The dipole moment μ_z of fluorene from energy bounds alone

Fluorene, C₁₃H₁₀, has the SMILES c1ccc2c(c1)Cc1ccccc1-2, whose order numbers its heavy atoms. Its heavy atoms are held planar, with these (x, y, z) in Å and their images under x → −x and y → −y: C1 (0, −3.46, 0.08), C2 (0, −3.02, −1.24), C3 (0, −1.65, −1.54), C4 (0, −0.73, −0.48), C5 (0, −1.18, 0.85), C6 (0, −2.55, 1.14), C7 (0, 0, 1.80), H on C7 (0.88, 0, 2.46). The other hydrogens lie on the outer bisectors, with C–H = 1.09 Å. π means odd in x. Ĥ is the Coulomb Hamiltonian of 8 of its 14 valence π electrons (80 electrons in all are frozen) in 8 orbitals: π₄² π₅² π₆² π₇² of Hartree–Fock (RHF) in 6-31G, and the lowest 4 of the 7 virtual π combinations closest to the STO-3G space. Its rounded integrals define a finite-basis problem, not the continuum one. Energies are in mEh, with totals counted from E(RHF) = −497.954 Eh. The Fock levels are π₄ −378 (18% each on C1 and C10), π₅ −333, π₆ −323, π₇ −284 (16% each on C1 and C10), π₈ 180 (15% each on C1 and C10), π₉ 225, π₁₀ 236 (14% each on C5 and C8) and π₁₁ 291 (18% each on C1 and C10). Percentages are uncertified weights of orbitals on atoms and, below, of vectors in excitations i → a of the RHF determinant (only the largest are listed).

ψ is the lowest of 900 ¹A₁ states (in C₂v), and A is the dipole moment μ_z, Σqz over all charges q, about the centre of nuclear charge (in D). Operators are projected on these states. Enclose ⟨A⟩ in ψ from the concavity of the lowest energy of Ĥ + λA, using a sharp floor under the second level and these trial states, found anew at each λ in fixed orbitals: Ritz vectors in the Hartree–Fock determinant's Krylov spaces. Bounds are rounded outwards. Widths are taken from the printed bounds; other table entries, intermediate steps and diagnostics use unrounded values.

As exceptions, the worked example's bounds on ⟨A⟩, its δ, each λ* and ratios quoted in the text come from the printed numbers. The Ritz bound U is rounded up, and Temple's L down.

Shell by shell, RHF gives −3.8241 (frozen electrons) + 2×0.3334 (π₄) + 2×0.8691 (π₅) + 2×0.1302 (π₆) + 2×0.8357 (π₇) ≈ 0.513. A's spectrum lies between A₋ = −28.5 and A₊ = 29.2. With ψ as a trial state, the lowest ¹A₁ level of Ĥ + λ(A − 0.5) obeys E₀(λ) ≤ E₀(0) + λ(⟨A⟩ − 0.5). So ⟨A⟩ is enclosed by a Ritz bound U ≥ E₀(0) and Temple's L = E − σ²/(β − E) ≤ E₀(±λ), where E and σ are a trial state's mean energy and spread. β is the second level (at λ = 0, 47% π₆ → π₈) rounded down, and is proved by an untimed Cholesky factorization after lifting the lowest state. λ is in mEh per D.

Krylov 4 (4 functions) has U = −69.26. At λ = 2, L = −69.845 − 19.977²/(245 + 69.845) ≈ −71.12, so ⟨A⟩ ≥ 0.5 + (−71.12 + 69.26)/2 ≈ −0.5. At λ = −2, L = −69.775 − 19.591²/(244 + 69.775) ≈ −71.00, so ⟨A⟩ ≤ 0.5 + (−69.26 + 71.00)/2 ≈ 1.4.
λ | E | σ | β | L | ⟨A⟩
−10 | −82.63 | 24.3 | 233 | −84.51 | ≤ 2.1
−5 | −72.57 | 20.5 | 242 | −73.91 | ≤ 1.5
−2 | −69.77 | 19.6 | 244 | −71.00 | ≤ 1.4
−1 | −69.39 | 19.5 | 245 | −70.60 | ≤ 1.9
−0.5 | −69.29 | 19.5 | 245 | −70.51 | ≤ 3.0
0 | −69.27 | 19.6 | 245 | −70.49 | –
0.5 | −69.31 | 19.6 | 245 | −70.54 | ≥ −2.1
1 | −69.42 | 19.7 | 245 | −70.66 | ≥ −0.9
2 | −69.85 | 20.0 | 245 | −71.12 | ≥ −0.5
5 | −72.74 | 21.4 | 242 | −74.21 | ≥ −0.5
10 | −82.99 | 25.7 | 235 | −85.07 | ≥ −1.1

Summed over excited states, the uncertified curvature −E₀″(0) is χ = 2×5.37²/409 (47% π₇ → π₁₀) + 2×1.22²/461 (28% π₅ → π₁₀) + 2×2.49²/474 (11% π₇ → π₁₁) + 2×4.78²/489 (47% π₅ → π₁₁) + … ≈ 0.275. If the uncertainty δ = U − L(0) = 1.23 and χ stayed constant, ±λ would give a width of 2δ/λ + χλ, which is least, 1.6, at λ* = √(2.46/0.275) ≈ 3.0. Of the actual 1.9, rounding aside, about 52% comes from the errors of L, 31% from curvature and the rest from the error of U.

For each trial space, trying round λ in a range set by λ*, the excitation gap and A's spread, and with the width in units of 0.0349, the distance from RHF's 0.5127 to the uncertified true 0.4778:
trial | dimension | ms each | δ | λ* | best λ tried | lower | upper | width
RHF | 1 | <0.1 | 210 | 39 | ±20 | −22 | 23 | 1300
Krylov 2 | 2 | 1 | 26 | 14 | ±10 | −4.3 | 5.2 | 270
Krylov 4 | 4 | 2 | 1.2 | 3.0 | ±2 | −0.5 | 1.4 | 54
Krylov 6 | 6 | 3 | 0.039 | 0.53 | ±0.5 | 0.32 | 0.63 | 8.9
Krylov 8 | 8 | 4 | 0.0022 | 0.13 | ±0.1 | 0.442 | 0.514 | 2.1

From Krylov 4 to Krylov 8, δ shrinks 550-fold and the width 26-fold. Every interval contains the RHF value, 0.5127, so the direction of the correlation shift is not decided. ⟨A⟩ is positive, as Krylov 6 is the first to prove. Of the uncertified shift, −0.0349, changes of occupation (chiefly π₅ −0.049, π₆ −0.049, π₇ −0.057, π₈ +0.058 and π₁₀ +0.050) supply −0.0074. The other −0.0275 is off-diagonal, A_pq times the density matrix, with its largest terms from π₆–π₈ (2×3.75×(−0.00400) ≈ −0.030), π₇–π₁₀ (2×3.47×(−0.00207) ≈ −0.014) and π₇–π₁₁ (2×0.735×0.00730 ≈ 0.011).